Stability against breakup of a biexciton with hole mass 5 and electron masses 1.5 and 1

Four point charges move in continuous three-dimensional space, with H = Σ pᵢ²/2mᵢ + Σᵢ<ⱼ qᵢqⱼ/rᵢⱼ and ħ = 1. Particles 1 to 4 have charges +1, +1, −1, −1 and masses 5, 5, 1.5, 1. E is the bottom of the spectrum, at zero total momentum, with identical particles symmetric in space. Labels such as 13 name groups of particles. Is there a bound state, and by how much?

All bounds are rounded outwards (lower ones down, upper ones up), with T and the required −V rounded up. Percentages come from the printed numbers and, except the first trial function's, are rounded down.

By the HVZ theorem the continuum starts at the lowest breakup into two fragments. A trial energy proves binding only against lower bounds on those. A fragment with no attraction counts as 0, and a pair with attraction −g/r and ν = 1/mᵢ + 1/mⱼ has −g²/(2ν). Triples are bounded below by a verified local energy (Barta) or by their pairs. Upper bounds come from Gaussians or from their own breakups. Rounded outwards:
13, 23: g = 1, ν = 13/15, energy [−0.57693, −0.57692]
14, 24: g = 1, ν = 1.2, energy [−0.41667, −0.41666]
123: [−0.61984, −0.61739], at least 7.0% below its pair 13
124: [−0.45247, −0.45077], at least 8.1% below its pair 14
134, 234: [−0.57788, −0.57692], not shown to be below its pair 13

The breakups, up to symmetry, are:
fragments | their charges | energy
13 + 24 | 0, 0 | [−0.99360, −0.99358]
123 + 4 | +1, −1 | [−0.61984, −0.61739]
134 + 2 | −1, +1 | [−0.57788, −0.57692]
124 + 3 | +1, −1 | [−0.45247, −0.45077]
12 + 34 | +2, −2 | 0
The lowest is 13 + 24.

A first trial function is exp(−Σ aᵢⱼrᵢⱼ²), with a₁₃ = a₂₃ = 0.17, a₁₄ = a₂₄ = 0.080 and the rest zero. Its kinetic energy is (3/2)Σaν ≈ (3/2)(2 × 0.17 × 13/15 + 2 × 0.080 × 1.2) ≈ 0.730. Each ⟨1/r⟩ is √(8/(πΩ)), where Ω is the pair's resistance in a network of conductances aᵢⱼ: Ω₁₂ = 8.000, Ω₁₃ = Ω₂₃ = 4.941, Ω₁₄ = Ω₂₄ = 8.250, Ω₃₄ = 9.191. The potential energy is 0.5642 − 2 × 0.7179 − 2 × 0.5556 + 0.5264 ≈ −1.456. The total, about −0.726, is 27% short of −0.99360.

Sums of such Gaussians, symmetrized and with every aᵢⱼ locally optimized as a random search adds terms, under a growing cap on their widths, give in ball arithmetic the upper bounds U. Margins are relative, and rounded down.
Gaussians | U | margin below −0.99360 | seconds
1 | −0.851 | −14.4% | 0.03
3 | −0.977 | −1.68% | 0.09
8 | −1.025 | 3.16% | 0.3
20 | −1.04124 | 4.79% | 1
60 | −1.04440 | 5.11% | 2.8
200 | −1.04465 | 5.13% | 12

U first passes −0.99360 with eight Gaussians. The system is bound, by at least 0.0510. A separate splitting of H into triples gives E ≥ −1.2100, so the binding energy is at most 0.217.

In the last trial state (⟨1/r⟩ is rounded so as to raise the energy, and ⟨r⟩ is uncertified):
pairs | qᵢqⱼ | ⟨1/r⟩ | ⟨r⟩ | ⟨r⟩ of the pair alone
12 | +1 | 0.50637 | 2.45 | –
13, 23 | −1 | 0.85903 | 1.88 | 1.30
14, 24 | −1 | 0.66780 | 2.27 | 1.80
34 | +1 | 0.45800 | 2.86 | –
Its potential energy is thus V ≤ −2.0892, and its kinetic energy is found to be T ≤ 0.59461/m₁ + 0.59461/m₂ + 0.67791/m₃ + 0.35488/m₄. For other masses the same state, best dilated, gives E ≤ −V²/(4T). That proves binding if it's below each breakup whose fragments don't have opposite charges, since a 1/r tail binds any that do. For example:
change | T | E ≤ | those breakups ≥ | verdict
m₁ × 0.8 | 1.0744 | −1.0156 | −0.9770 (14 + 23) | bound
m₁ × 1.25 | 1.0209 | −1.0688 | −1.0216 (13 + 24) | bound
m₃ × 0.8 | 1.1577 | −0.9425 | −0.9006 (13 + 24) | bound
m₃ × 1.25 | 0.95428 | −1.1434 | −1.0985 (13 + 24) | bound
m₄ × 0.8 | 1.1334 | −0.9627 | −0.9218 (13 + 24) | bound
m₄ × 1.25 | 0.97369 | −1.1206 | −1.0770 (13 + 24) | bound
m₁ and m₂ × 0.8 | 1.1042 | −0.9882 | −0.9455 (13 + 24) | bound
m₁ and m₂ × 1.25 | 0.99710 | −1.0943 | −1.0359 (13 + 24) | bound
At the original masses it's enough that −V ≥ 2.0377 > √(4 × 1.0447 × 0.99360). The repulsions add up to at most 0.9644 and can only raise thresholds, so they could all be 5.3% stronger.

Suppose that only one level of the trial state's symmetry lay below ρ = −0.99360, which isn't proved. With the state's variance of 0.0198 and ρ − U ≥ 0.0510, Temple's inequality would give E ≥ −1.0446598 − 0.0198/0.0510 ≥ −1.433, no better than −1.2100. A further calculation, which weights the residual by the inverse kinetic energy (Lehmann and Goerisch), would give −1.045120. Without the hypothesis, this shows only that some level lies between that value and ρ.